Barta bounds for the 1sσ level of NH⁷⁺ at R = 1

An electron in ℝ³ has H = −½Δ − 7/r_A − 1/r_B in atomic units, with A and B fixed 1 apart. With ξ = r_A+r_B and η = r_B−r_A, 1sσ is f(ξ)g(η), where f has no node and g has no node. We enclose its energy E without any integral.

Bounds are rounded outwards (lower ones down, upper ones up). Gaps come from the printed bounds.

The atomic ψ = exp(−7r_A) has Hψ/ψ = −49/2 − 1/r_B, which has no floor. With both cusps, exp(−7r_A − r_B) has Hψ/ψ = −25 − 7cos θ, where AB subtends θ at the electron, so −32 ≤ E ≤ −18.

For E = −2p², 2r_Ar_B(H−E) acts on fg as the sum of
X = −(ξ²−1)∂² − 2ξ∂ + p²(ξ²−1) − 8ξ and Y = −(1−η²)∂² + 2η∂ + p²(1−η²) − 6η.
X's lowest eigenvalue α and Y's lowest β grow with p and cancel at 1sσ, so α + β ≥ 0 at some p proves E ≥ −2p². By Barta's inequality they lie within the ranges of Xf/f and Yg/g for positive trial functions.

From below, take p = 3.61, t = (ξ−1)/(ξ+1) in [0,1), and f = (ξ+1)^(0.11) e^(−3.61ξ). Then Xf/f has the term (7.22×1.11 − 8)ξ ≥ 0.0142, and the rest is −0.904 − 0.012t, which runs from −0.904 at t = 0 to −0.916 at 1. Adding the ξ term's 0.0142, α ≥ −0.91.
Put g = exp(∫v dη) with v = 3 + 0.5η. Then Yg/g = 13.032 − 6η − 13.032η² − (1−η²)(9.5 + 3η + 0.25η²) + 2η(3 + 0.5η)
= 3.532 − 3η − 2.782η² + 3η³ + 0.25η⁴,
whose turning and end values are 1.000 at η = −1, 4.116 at −0.35, 0.930 at 0.90 and 1.000 at 1. So β ≥ 0.92, α + β ≥ 0.01, and E ≥ −2(3.61)² ≥ −26.07. Here and below, coefficients are shown rounded, but each step and value uses the exact ones.

From above, take p = 3.565, and f = (ξ+1)^(0.12) e^(−3.565ξ). Then Xf/f has the term (7.13×1.12 − 8)ξ ≤ −0.0144, and the rest is −0.9756 − 0.0144t, which runs from −0.9756 at t = 0 to −0.9900 at 1. Adding the ξ term's −0.0144, α ≤ −0.990.
Put g = exp(∫v dη) with v = 3.44 + 0.04η. Then Yg/g = 12.7092 − 6η − 12.7092η² − (1−η²)(11.8736 + 0.2752η + 0.0016η²) + 2η(3.44 + 0.04η)
= 0.8356 + 0.6048η − 0.7572η² + 0.2752η³ + 0.0016η⁴,
whose turning and end values are −0.8000 at η = −1, 0.9856 at 0.59 and 0.9600 at 1. So β ≤ 0.986, α + β ≤ −0.004, and E ≤ −2(3.565)² ≤ −25.418.

At p = 3.61, β's floor 0.92 becomes −5.00 without the coefficient 3 and 0.00 without the coefficient 0.5. Without (ξ+1)^(0.11), Xf/f would fall like −0.78ξ and give no bound.

Tuning p and the polynomials in the two exponents, of the listed degrees in t and η, gives these bounds on E. It starts from a fit to the finite-difference results below. The slack is how far the floors lie under α and β at the true p.
degrees | lower | upper | gap/(−E) | slack under α, β | time
0, 0 | −94.8 | −5.6 | 350% | 0.01, 7 | 3 ms
0, 1 | −32.1 | −25.4 | 26% | 0.01, 1 | 20 ms
1, 2 | −25.89 | −25.49 | 1.6% | 4×10⁻⁵, 0.1 | 50 ms
1, 3 | −25.550 | −25.499 | 0.20% | 4×10⁻⁵, 0.01 | 60 ms
2, 4 | −25.5076 | −25.5004 | 0.028% | <10⁻⁶, 0.002 | 70 ms
3, 6 | −25.50130 | −25.50095 | 0.0014% | <10⁻⁶, 8×10⁻⁵ | 0.1 s
4, 8 | −25.501049 | −25.500991 | 0.00023% | <10⁻⁶, 6×10⁻⁶ | 0.1 s

Finite differences, uncertified, give E ≈ −25.5010 and α = −β ≈ −0.9795. At degree 2, the best Yg/g touches its floor at −1.00 (weight 0.06) and 0.87 (weight 0.94), the weights being the Lagrange multipliers of the search for the highest floor. As a distribution these have ⟨η⟩ = 0.76 and ⟨η²⟩ = 0.77, against the true 0.86 and 0.75.